Stretching zero-point energy of 2-chloroacrolein

Consider the 7 bonds of 2-chloroacrolein (SMILES C=C(Cl)C=O), with the dihedral C–C–C–O near 0°, leaving out all other motion: 1 is C–Cl (1.747 Å, a = 1.73 Å⁻¹); 2 is C–C (1.499 Å, a = 1.9 Å⁻¹); 3 is C–O (1.205 Å, a = 2.23 Å⁻¹); 4 is C–C (1.338 Å, a = 1.87 Å⁻¹); 5 is C–H (1.118 Å, a = 1.97 Å⁻¹); 6 is C–H (1.091 Å, a = 1.9 Å⁻¹); 7 is C–H (1.093 Å, a = 1.9 Å⁻¹). With Δrᵢ a bond's extension and aᵢ its Morse parameter, let xᵢ = aᵢΔrᵢ ∈ ℝ, pᵢ = −i∂/∂xᵢ and yᵢ = 1 − exp(−xᵢ). Wilson's kinetic matrix and B3LYP/def2-SVP force constants, rounded and without couplings under 0.4%, give symmetric matrices g and f. In cm⁻¹, H = p·gp + y·fy, with

p·gp = 5.65p₁² + 10.1p₂² + 12.2p₃² + 9.82p₄² + 70.4p₅² + 65.5(p₆² + p₇²) − 3.9p₁p₂ − 4.9p₁p₄ − 6.5p₂p₃ − 5.3p₂p₄ − 4.3p₂p₅ − 6.6p₃p₅ − 5.4p₄p₆ − 4.7p₄p₇ − 5p₆p₇,
y·fy = 31100y₁² + 31700y₂² + 70000y₃² + 68700y₄² + 31000y₅² + 39900y₆² + 39500y₇² + 3200y₁y₂ + 6200(y₁y₄ + y₃y₅) + 590y₁y₅ + 12000y₂y₃ + 5400y₂y₄ + 1100y₂y₅ − 560y₂y₇ − 1800y₃y₄ + 1000y₄y₇.

Bound its lowest eigenvalue E. All claims are about this model, not about experiment.

Bounds, including any figure marked "at least", are rounded outwards (lower ones down, upper ones up); within lower bounds, ε and d·η/2 are rounded up, and the bonds' energies down. The percentages below come from the printed numbers.

Uncoupled, each bond would be a Morse oscillator with energy √(gᵢᵢfᵢᵢ) − gᵢᵢ/4, in all 417.771 + 563.311 + 921.071 + 818.906 + 1459.695 + 1600.242 + 1592.118 = 7373.114. Since |2gᵢⱼpᵢpⱼ| ≤ ε(gᵢᵢpᵢ² + gⱼⱼpⱼ²) for ε = |gᵢⱼ|/√(gᵢᵢgⱼⱼ), and likewise for f, paying for the cross terms leaves the shares (0.412, 0.1, 0.594, 0.204, 0.806, 0.854, 0.868) of the gᵢᵢ and (0.871, 0.737, 0.792, 0.851, 0.905, 1, 0.982) of the fᵢᵢ. So E ≥ 250.52 + 153.35 + 632.03 + 341.72 + 1247.52 + 1479.96 + 1470.81 = 5575.91, and with one quantum in bond 2 the next level is at least 5881.12.

Completing a square with any vector field F(x) gives p·gp ≥ div F − F·g⁻¹F. Take F = N(y − η) for a matrix N with diagonal d, so that div F = Σdᵢ(1 − yᵢ), and put η = f⁻¹d/2. What remains is a quadratic form, and

E ≥ tr N − d·η/2 whenever f − Nᵀg⁻¹N ⪰ 0.

For N = diag(220.3, 280.7, 740.6, 453.6, 1376.7, 1498.8, 1503.5) that matrix has the pivots 19600, 20000, 17400, 33300, 2070, 3290, 4.70, and E ≥ 6074.2 − 46.26. The choice N = √(gf) makes the matrix vanish. Its trace is half the sum of the harmonic frequencies 671.9, 1081.9, 1646.8, 1826.5, 2948.8, 3171.7, 3287.2, which before their rounding is at least 7317.42. It has d = (392.24, 523.74, 905.93, 800.16, 1473.00, 1615.19, 1607.15) and η = (0.00523, 0.00639, 0.00497, 0.00525, 0.0231, 0.0202, 0.0203), whose unrounded values give d·η/2 ≤ 56.75.

From above, take the product of exp(−bᵢ(1 − mᵢ)xᵢ + bᵢyᵢ), with b = (74.19, 56.02, 75.75, 83.64, 20.98, 24.68, 24.56) and means ⟨y⟩ = m = (0.00562, 0.00701, 0.00504, 0.00537, 0.0231, 0.0203, 0.0203). Its energy is 3658.85 (kinetic) + 3659.07 (variances) + 57.46 (m·fm). Ritz's method multiplies it by polynomials in y. Each distance below is to the best opposite bound, 7260.67 or 7261.06, relative to the anharmonic correction 56.75.

method | bound | distance | time
N diagonal | ≥ 6027.94 | 2170% | 40 ms
N on bonds that meet (25 entries) | ≥ 7220.9 | 71% | 60 ms
N full (49 entries) | ≥ 7260.67 | 0.69% | 10 ms
degree 0 (1 function) | ≤ 7375.4 | 202% | 50 ms
degree 2 (36 functions) | ≤ 7271.5 | 19% | 50 ms
degree 4 (330 functions) | ≤ 7262.2 | 2.7% | 70 ms
degree 6 (1716 functions) | ≤ 7261.16 | 0.86% | 100 ms
degree 8 (6435 functions) | ≤ 7261.06 | 0.69% | 300 ms

Temple's inequality cannot start, since 5881.12 is 1380 below the trial energy. So 7260.67 ≤ E ≤ 7261.06 for 2-chloroacrolein, and the uncoupled value is too high by at least 110.

Forcing some entries of N to zero, and maximizing its trace again, shows what the 5 kinds of pair with the largest |NᵢⱼNⱼᵢ| are worth; the loss is the fall in the lower bound. Couplings are relative to the geometric mean of the diagonal, and the correlation of the y's is the Ritz state's.

pairs | bonds | in g | in f | correlation | loss
(2,4) | C–C, C–C | −0.266 | 0.058 | −0.171 | 140
(1,4) | C–Cl, C–C | −0.329 | 0.067 | −0.201 | 170
(1,2) | C–Cl, C–C | −0.258 | 0.051 | −0.181 | 120
(4,6) | C–C, C–H | −0.106 | 0 | −0.052 | 94
(2,3) | C–C, C–O | −0.293 | 0.127 | −0.211 | 110

For other masses, recalculate the full N, and the Ritz value at degree 8 with b and m adapted to the new g. A deuteron on bond 5 makes g₅₅ = 37.97 and 6870.71 ≤ E ≤ 6871.11. A deuteron on bond 6 makes g₆₆ = 35.33 and 6836.02 ≤ E ≤ 6836.41. A deuteron on bond 7 makes g₇₇ = 35.33 and 6838.66 ≤ E ≤ 6839.05. In this model deuterium therefore prefers bond 6 (C–H), by at least 2.2 cm⁻¹.

Gaps and ratios use the printed bounds unless stated. Intermediate decimals and uncertified values are each rounded from full precision. The final lower bound is that of the full N, kept to eight decimals.